Two-sided bounds on the ionization energies of F₂SiO

F₂SiO is planar (yz), with Si–O in that order along the twofold axis z. It has Si–F = 1.59 Å, Si–O = 1.52 Å and ∠FSiO = 128°. Ĥ is the Coulomb Hamiltonian of 24 electrons (16 more are frozen) in 14 orbitals: 6a₁² 3b₂² 7a₁² 8a₁² 4b₂² 9a₁² 2b₁² 1a₂² 5b₂² 10a₁² 6b₂² 3b₁² of Hartree–Fock (RHF) in cc-pVDZ, and the lowest 2 of the 4 virtual combinations closest to the STO-3G space. Its rounded integrals define a finite-basis problem, not the continuum one. Energies are in eV, with totals counted from E(RHF) = −562.768 Eh. The Fock levels are 6a₁ −45.49 (87% on F), 3b₂ −44.88 (92% on F), 7a₁ −34.95 (80% on O), 8a₁ −22.70 (79% on F), 4b₂ −20.82 (87% on F), 9a₁ −20.25 (93% on F), 2b₁ −20.13 (89% on F), 1a₂ −19.32 (100% on F), 5b₂ −18.92 (99% on F), 10a₁ −15.49 (79% on O), 6b₂ −13.45 (89% on O), 3b₁ −13.35 (83% on O), 4b₁ 4.94 (76% on Si) and 11a₁ 5.74 (62% on Si). Percentages are uncertified weights of orbitals on sets of like atoms and, below, of vectors in excitations i → a of the RHF determinant (only the largest are listed).

ψ is the lowest of 861 ¹A₁ states (in C₂v). Bound the vertical ionization energies I₁ ≤ I₂ ≤ …, counted within each symmetry, to ²B₁, ²B₂ and ²A₁ states of F₂SiO⁺ in the same orbitals, with trial spaces of up to n + 1 holes and n particles (1h, 2h1p, …) and sharp floors under higher levels. Bounds are rounded outwards. Widths are taken from the printed bounds; other table entries, intermediate steps and diagnostics use unrounded values.

As exceptions, the intervals for I + ε and comparisons between bounds come from the printed numbers. In the tables, the Ritz value θ₁ is an upper bound, and so is rounded up.

A converged Temple bound fixes ψ's energy at −0.9554. Counted from there, Ritz values θ_j are upper bounds on I_j. Let W be the Gram matrix of their residuals, with W₁₁ = σ₁². Let β_m be level m + 1, rounded down after an untimed diagonalization and proved by a Cholesky factorization, so that I_(m+1) ≥ β_m. If θ_m < β_m, the eigenvalues of the m×m matrix θ_j δ_jk − W_jk/√((β_m − θ_j)(β_m − θ_k)) are lower bounds on I₁ to I_m (Lehmann; Temple for m = 1).

²B₁ has 4745 states, beginning with 92% 3b₁ hole, 88% 2b₁ hole, 81% 5b₂ 6b₂ → 4b₁ and 47% 5b₂ 6b₂ → 4b₁, and β₁ = 18.59, β₂ = 23.52 and β₃ = 23.79. The bare 3b₁ hole has θ = 13.345 + 0.955, and 56% of its variance is from 2h1p terms; its largest part is 20% 3b₁² → 4b₁. At 2h1p, θ₁ = 12.865, θ₂ = 19.754, W₁₁ = 24.94, W₂₂ = 40.03 and |W₁₂| = 2.512. Temple gives I₁ ≥ 12.865 − 24.94/(18.59 − 12.865) ≈ 8.50. For m = 2 the diagonal is 12.865 − 24.94/10.655 = 10.52 and 19.754 − 40.03/3.766 = 9.12, and the coupling 2.512/√(10.655×3.766) = 0.397, so I₁ ≥ 9.02 and I₂ ≥ 10.62.
space | size | ms | θ₁ | σ₁ | I₁ ≥ (m = 1) | I₁ ≥ (m = 2) | I₁ ≥ (m = 3) | I₂ without β₁
1h | 2 | 36 | 14.31 | 7.93 | −0.38 | −9.24 | – | [7.52, 21.09]
2h1p | 76 | 56 | 12.87 | 4.99 | 8.50 | 9.02 | – | [10.62, 19.76]
3h2p | 703 | 95 | 12.38 | 1.64 | 11.94 | 12.13 | – | [17.75, 18.69]
4h3p | 2639 | 3300 | 12.3392 | 0.334 | 12.3213 | 12.3291 | 12.3293 | [18.50, 18.61]
At 4h3p, m = 3 is 1.8 times as tight as Temple.

²B₂ has 4810 states, beginning with 91% 6b₂ hole, 89% 5b₂ hole, 88% 4b₂ hole and 86% 5b₂ 3b₁ → 4b₁, and β₁ = 17.30, β₂ = 19.32 and β₃ = 23.22. The bare 6b₂ hole has θ = 13.454 + 0.955, and 54% of its variance is from 2h1p terms; its largest part is 26% 6b₂ 3b₁ → 4b₁. At 2h1p, Temple gives I₁ ≥ 12.618 − 5.049²/(17.30 − 12.618) ≈ 7.17.
space | size | ms | θ₁ | σ₁ | I₁ ≥ (m = 1) | I₁ ≥ (m = 2) | I₁ ≥ (m = 3) | I₂ without β₁ | I₃ without β₂
1h | 4 | 59 | 14.41 | 9.11 | −14.32 | – | −28.06 | [−4.48, 19.88] | [4.99, 21.78]
2h1p | 74 | 59 | 12.62 | 5.05 | 7.17 | −28.31 | 5.18 | [10.02, 18.47] | [10.21, 20.52]
3h2p | 701 | 110 | 12.15 | 2.07 | 11.31 | 11.54 | 11.75 | [16.55, 17.40] | [18.12, 19.41]
4h3p | 2626 | 2800 | 12.083 | 0.548 | 12.024 | 12.041 | 12.055 | [17.225, 17.317] | [19.17, 19.33]
At 4h3p, m = 3 is 2.1 times as tight as Temple. At 2h1p, m = 2 is 7.5 times looser than Temple.

²A₁ has 4840 states, beginning with 91% 10a₁ hole, 88% 9a₁ hole, 87% 8a₁ hole and 82% 5b₂ 6b₂ → 11a₁, and β₁ = 18.55, β₂ = 21.22 and β₃ = 23.40. The bare 10a₁ hole has θ = 15.492 + 0.955, and 59% of its variance is from 2h1p terms; its largest part is 25% 10a₁ 3b₁ → 4b₁. At 2h1p, Temple gives I₁ ≥ 14.734 − 5.075²/(18.55 − 14.734) ≈ 7.98.
space | size | ms | θ₁ | σ₁ | I₁ ≥ (m = 1) | I₁ ≥ (m = 2) | I₁ ≥ (m = 3) | I₂ without β₁ | I₃ without β₂
1h | 5 | 51 | 16.45 | 8.65 | −19.17 | −4195 | – | [0.76, 21.21] | ≤ 23.66
2h1p | 79 | 53 | 14.74 | 5.07 | 7.98 | −8.02 | −16.53 | [10.77, 19.74] | [11.80, 22.38]
3h2p | 705 | 98 | 14.25 | 1.79 | 13.49 | 13.78 | 13.88 | [17.55, 18.65] | [19.23, 21.31]
4h3p | 2641 | 2400 | 14.196 | 0.392 | 14.160 | 14.173 | 14.178 | [18.44, 18.56] | [20.98, 21.24]
At 3h2p, m = 3 is 2.1 times as tight as Temple. At 2h1p, m = 3 is 4.6 times looser than Temple.

The best bounds, including those from β, compare with Koopmans' theorem (ε is the Fock level, as rounded) as follows, for the distinct tabulated levels enclosed to within 2 eV:
state | largest part | I | width/I | Koopmans' −ε | I + ε
1 ²B₂ | 91% 6b₂ hole | [12.055, 12.083] | 0.23% | 13.45 | [−1.395, −1.367]
1 ²B₁ | 92% 3b₁ hole | [12.3293, 12.3392] | 0.080% | 13.35 | [−1.0207, −1.0108]
1 ²A₁ | 91% 10a₁ hole | [14.178, 14.196] | 0.13% | 15.49 | [−1.312, −1.294]
2 ²B₂ | 89% 5b₂ hole | [17.30, 17.317] | 0.098% | 18.92 | [−1.620, −1.603]
2 ²A₁ | 88% 9a₁ hole | [18.55, 18.56] | 0.054% | 20.25 | [−1.70, −1.69]
2 ²B₁ | 88% 2b₁ hole | [18.59, 18.61] | 0.11% | 20.13 | [−1.54, −1.52]
3 ²B₂ | 88% 4b₂ hole | [19.32, 19.33] | 0.052% | 20.82 | [−1.50, −1.49]
3 ²A₁ | 87% 8a₁ hole | [21.22, 21.24] | 0.094% | 22.70 | [−1.48, −1.46]

So 1 ²B₂ lies at least 0.2463 eV below 1 ²B₁, against Koopmans' order.